Choosing moments to bound the energy of a seven-site cluster with 16 bonds in the Hubbard model

The seven sites have one orbital each, and the 16 bonds are 1–2–…–7, 1–4, 1–6, 1–7, 2–6, 2–7, 3–6, 3–7, 4–6, 4–7 and 5–7. The Hamiltonian is H = −t Σ hᵢⱼ + Σ εᵢnᵢ + U Σ nᵢ↑nᵢ↓, where hᵢⱼ = Σσ (c†ᵢσ cⱼσ + h.c.) hops along a bond. Here t = 1 and U = 2, so energies are in units of t. The site energy εᵢ is −1 on sites 1 and 3, and 0 elsewhere.

E₀ is the lowest energy of this finite lattice model with six electrons. Which of eight families of constraints raise a lower bound on it most?

Bounds are rounded outwards (lower ones down, upper ones up), and in the table of candidates, shares between 1.5% and 2% are rounded down. Unless stated otherwise, gaps and percentages come from the printed numbers.

The one-electron levels are −5.016, −1, −0.801, 0.328, 1, 1.677 and 1.812, so six free electrons close a shell below a gap of 1.129, at a total of −13.63. With the interaction, the best determinant found gives E₀ ≤ −10.50208, and a Lanczos vector of spin 0 over 1225 determinants gives E₀ ≤ −10.81886. Their difference, 0.31678, serves as the correlation energy.

A ground state makes the matrix ⟨A†B⟩ positive semidefinite for A, B in any list of operators, and has ⟨A†(Σnᵢ − 6)⟩ = 0, so the least ⟨H⟩ under these conditions is a lower bound. The first list has 1, cᵢσ, nᵢ, nᵢ↑nᵢ↓, cᵢ↑cᵢ↓, the spins Sᵢ and their adjoints. Averaging over spin rotations and the four permutations of the sites that preserve H leaves 92 unknown moments, and the bound is −12.40844. No state has the optimal moments found. They make site 2 empty, single and double with probabilities p₀ = 0.000, p₁ = 1.000 and p₂ = 0.000, for which Cauchy–Schwarz limits √(⟨h₁₂⟩² + ⟨h₂₃⟩² + ⟨h₂₆⟩² + ⟨h₂₇⟩²) to √(8p₁)(√p₀ + √p₂) = 0.00, yet they have √(0.824² + 0.824² + 0.714² + 0.714²) = 1.54.

At site 5 the equations of motion are
  [c₅↑, H] = −c₄↑ − c₆↑ − c₇↑ + 2n₅↓c₅↑,
  [n₅↓c₅↑, H] = 2n₅↓c₅↑ − (n₅↓c₄↑ − S⁻₅c₄↓ + c†₄↓c₅↑c₅↓) − (n₅↓c₆↑ − S⁻₅c₆↓ + c†₆↓c₅↑c₅↓) − (n₅↓c₇↑ − S⁻₅c₇↓ + c†₇↓c₅↑c₅↓).
They suggest some of these eight candidates, each taken together with adjoints, spin-rotated images and i ↔ j:
- Hubbard operators: nᵢ↓cᵢ↑ on the 7 sites
- bond hops: c†ᵢσ cⱼσ′ on the 16 bonds
- spin-dressed electrons: Sᶻᵢcⱼ↑ + S⁻ᵢcⱼ↓ on the 16 bonds
- charge-dressed electrons: nᵢcⱼ↑ on the 16 bonds
- exchange operators: Sᵢ·Sⱼ on the 16 bonds
- distant spin dressings: Sᶻᵢcₖ↑ + S⁻ᵢcₖ↓ on the 5 pairs i, k two bonds apart
- three-site density matrices: ρ ⪰ 0 on the 31 connected triples
- stationarity conditions: ⟨[H, A†B]⟩ = 0, true of any eigenstate, for A and B of the form cᵢ↑ or nᵢ↓cᵢ↑

Each round tries every candidate left. The table gives the share of the remaining gap that it closes, and the best is kept. A row ends when its family is kept. We stop after six rounds. Figures for sets whose bounds aren't printed use unrounded values.

candidate | round 1 | round 2 | round 3 | round 4 | round 5 | round 6
Hubbard operators | 82%
bond hops | 70% | 31% | 33% | 8% | 3% | 1.5%
spin-dressed electrons | 0% | 70%
charge-dressed electrons | 31% | 34% | 60% | 48%
exchange operators | 0% | 0% | 0.1% | 1% | 1% | 0.2%
distant spin dressings | 0% | 58% | 70%
three-site density matrices | 60% | 42% | 42% | 23% | 17%
stationarity conditions | 0% | 3% | 7% | 3% | 3% | 7%

round | added | moments | largest block | seconds for the kept set | E₀ ≥ | gap/correlation energy
1 | Hubbard operators | 126 | 10 | 0.05 | −11.10634 | 91%
2 | spin-dressed electrons | 364 | 25 | 0.2 | −10.90373 | 27%
3 | distant spin dressings | 484 | 32 | 0.3 | −10.84472 | 8.2%
4 | charge-dressed electrons | 818 | 46 | 0.9 | −10.83232 | 4.2%
5 | three-site density matrices | 1351 | 46 | 2.8 | −10.83005 | 3.5%
6 | stationarity conditions | 1358 | 46 | 2.3 | −10.82927 | 3.3%

The spin-dressed electrons work together with the Hubbard operators: they raise the bound by under 0.001 in round 1, but by 0.20261 in round 2. Once the Hubbard operators are in, the gain from bond hops falls from 1.107 to 0.088. Leaving one family out of the final set multiplies its gap by 20 (Hubbard operators), 3.4 (spin-dressed electrons), 2.1 (distant spin dressings), 1.83 (charge-dressed electrons), 1.25 (three-site density matrices) and 1.07 (stationarity conditions).

Here are some uncertified moments of the optima found, beside the symmetry-averaged trial state's. Spin correlations are left out where the energy needn't fix them yet.

moment | round 1 | round 2 | round 6 | trial state
⟨n₁⟩ | 1.191 | 1.319 | 1.338 | 1.341
⟨n₂⟩ | 0.883 | 0.876 | 0.872 | 0.871
⟨n₄⟩ | 0.789 | 0.698 | 0.675 | 0.671
⟨n₅⟩ | 0.957 | 0.900 | 0.897 | 0.900
⟨n₆⟩ | 0.494 | 0.445 | 0.440 | 0.439
⟨n₁↑n₁↓⟩ | 0.241 | 0.368 | 0.392 | 0.395
⟨n₂↑n₂↓⟩ | 0.106 | 0.118 | 0.133 | 0.135
⟨n₄↑n₄↓⟩ | 0.059 | 0.068 | 0.068 | 0.069
⟨n₅↑n₅↓⟩ | 0.099 | 0.112 | 0.122 | 0.125
⟨n₆↑n₆↓⟩ | 0.030 | 0.038 | 0.037 | 0.037
⟨h₁₂⟩ | 0.853 | 0.877 | 0.911 | 0.918
⟨h₁₄⟩ | 0.328 | 0.235 | 0.188 | 0.181
⟨h₁₆⟩ | 0.568 | 0.599 | 0.609 | 0.609
⟨h₂₆⟩ | 0.595 | 0.584 | 0.563 | 0.558
⟨h₄₅⟩ | 1.078 | 1.264 | 1.333 | 1.342
⟨S₁·S₂⟩ | – | −0.099 | −0.105 | −0.104
⟨S₁·S₄⟩ | – | −0.009 | −0.008 | −0.007
⟨S₁·S₆⟩ | – | −0.039 | −0.038 | −0.038
⟨S₂·S₆⟩ | – | −0.043 | −0.035 | −0.033

The mean occupations per one-electron orbital, each rounded on its own, are:

level | round 1 | round 2 | round 6 | trial state
−5.016 | 1.989 | 1.982 | 1.982 | 1.982
−1.000 | 1.606 | 1.892 | 1.935 | 1.942
−0.801 | 1.815 | 1.820 | 1.852 | 1.861
0.328 | 0.469 | 0.260 | 0.165 | 0.149
1.000 | 0.072 | 0.004 | 0.004 | 0.003
1.677 | 0.017 | 0.011 | 0.017 | 0.016
1.812 | 0.033 | 0.032 | 0.045 | 0.048

With the multipliers checked in interval arithmetic, the families kept give −10.82927 ≤ E₀ ≤ −10.81886. For other values of U, here is the bracket with the first list and Hubbard operators, and the share of it that one more family closes.

U | −8 | −2 | 1 | 4 | 8 | 16
E₀ ≤ | −31.518 | −17.287 | −12.119 | −8.879 | −7.482 | −6.364
E₀ ≥ | −32.033 | −17.438 | −12.182 | −10.078 | −9.098 | −8.045
bond hops | 17% | 18% | 25% | 17% | 24% | 25%
spin-dressed electrons | 22% | 33% | 62% | 56% | 61% | 62%
charge-dressed electrons | 56% | 41% | 37% | 15% | 14% | 15%
exchange operators | 0% | 0% | 0% | 0% | 0% | 0%
distant spin dressings | 15% | 42% | 59% | 27% | 29% | 36%
three-site density matrices | 54% | 43% | 38% | 41% | 50% | 60%
stationarity conditions | 5% | 1% | 3% | 2% | 2% | 1%